Lower bounds from spin-reflection positivity for a 16-site piece of the square lattice in the attractive Hubbard model

The sites, with one orbital each, lie on a square grid:

     1   2
 3   4   5   6   7   8
         9      10  11
        12  13  14
            15  16

The 19 nearest-neighbour bonds are 1–2, 3–4–5–6–7–8, 10–11, 12–13–14, 15–16, 1–4, 2–5, 5–9, 7–10, 8–11, 9–12, 10–14, 13–15 and 14–16. The Hamiltonian is H = −Σ tᵢⱼhᵢⱼ + U Σ nᵢ↑nᵢ↓, where hᵢⱼ = Σσ (c†ᵢσ cⱼσ + h.c.) hops along a bond. The hopping tᵢⱼ is 0.5 on the diagonals 1–3, 1–5, 2–4, 2–6, 4–9, 6–9, 6–10, 7–11, 8–10, 9–13, 10–13, 11–14, 12–15, 13–16 and 14–15, and 1 on the other bonds, with U = −6.

E(N) is the lowest energy of this finite lattice model with N electrons. We certify E(4) and its even neighbours.

Bounds are rounded outwards (lower ones down, upper ones up), unless marked ≈. Differences and percentages come from the printed numbers, and errors marked < are rounded up.

Every multiplet of 4 electrons has a state with two of each spin. Its amplitudes form a 120×120 matrix W, indexed by the up and down occupations a and b. H acts as L(W) = TW + WT + D∘W, where T is the one-body operator for two spinless fermions, ∘ multiplies entries and D(a, b) = −6a·b. So D is minus a Gram matrix.

Replacing a Hermitian W by |W| can't raise that term and changes no other, so some lowest state has W₀ ⪰ 0 (Lieb). If W ≻ 0 and L(W) ⪰ eW, then E(4) tr(W₀W) = tr(W₀L(W)) ≥ e tr(W₀W). This matrix form of Barta's bound needs only 120×120 factorizations for 14,400 amplitudes. The one-electron levels are −3.512, −2.999, −2.427, −1.316, −0.739, −0.097, −0.057, 0.170, 0.879, 0.984, 1.069, 1.352, 1.549, 1.625, 1.694 and 1.825. W = 1 has L(W) = 2T − 12, so the lowest two give e ≈ 2×(−6.511) − 12 = −25.022. The best determinant found gives −15.58758 and a converged Lanczos vector −17.23490. Errors below are measured from the latter, as shares of the correlation energy between the two, 1.64732.

The matrix exp(−βT) is a number-projected BCS state, and multiplying its entries by exp(−gD), a Gutzwiller factor, keeps it positive. With tr W² = 1 and δ = 10⁻⁷ added to the diagonal, the largest e and the Rayleigh quotient bracket E(4) (a dash is below −100):

β | g = 0 | g = 0.05 | g = 0.1 | g = 0.2 | g = 0.3
0.15 | [−20.7, −14.8] | [−21.5, −14.2] | [−22.2, −13.7] | [−23.3, −12.9] | [−24.0, −12.5]
0.3 | [−18.4, −16.24] | [−19.3, −15.8] | [−20.1, −15.1] | [−21.7, −13.9] | [−23.0, −13.1]
0.4 | [−25.9, −16.48] | [−18.3, −16.38] | [−19.2, −15.9] | [−20.9, −14.5] | [−22.3, −13.5]
0.7 | [−96, −15.9] | [−28, −16.68] | [−18.04, −16.87] | [−19.3, −15.9] | [−21.0, −14.5]
1.5 | [–, −15.1] | [−41, −16.1] | [−25.0, −16.82] | [−19.8, −16.77] | [−20.2, −15.4]
3 | [–, −14.9] | [−51, −15.8] | [−34, −16.62] | [−25.9, −16.79] | [−23.9, −15.5]

The best lower bound here, at β = 0.7 and g = 0.1, errs by 49%, and the best upper bound, at the same point, by 22%. Lanczos vectors grown from W = 1 needn't be positive, so δ is tuned for their lower bounds.

steps | least eigenvalue of W | δ | E(4) ≥ | error | E(4) ≤ | error
4 | 0.004 | 0.03 | −18.48 | 76% | −16.658 | 35%
8 | −0.01 | 0.1 | −19.99 | 167% | −17.167 | 4.1%
12 | −0.002 | 0.03 | −20.22 | 181% | −17.2262 | 0.53%
16 | −10⁻⁴ | 0.003 | −17.97 | 45% | −17.23444 | 0.028%
24 | 9×10⁻⁵ | 3×10⁻⁵ | −17.285 | 3.0% | −17.23490 | <0.0007%
32 | 10⁻⁴ | 10⁻⁵ | −17.2432 | 0.50% | −17.23490 | <0.0007%

After 73 Lanczos steps, W's eigenvalues begin 0.768, 0.331, 0.234, 0.195 and 0.179. With δ = 10⁻⁹ it proves −17.23491 ≤ E(4) ≤ −17.23490, in 0.09 s. Other sectors go the same way.

N | size of W | free electrons | E(N) ≥ | E(N) ≤ | E(N) − E(N − 2)
2 | 16 | −7.024 | −8.7123 | −8.7122 | –
4 | 120 | −13.022 | −17.2350 | −17.2349 | [−8.5228, −8.5226]
6 | 560 | −17.876 | −25.1663 | −25.1661 | [−7.9314, −7.9311]

So at N = 4 the next pair costs 0.5912 to 0.5917 more than the last, against 1.144 for free electrons.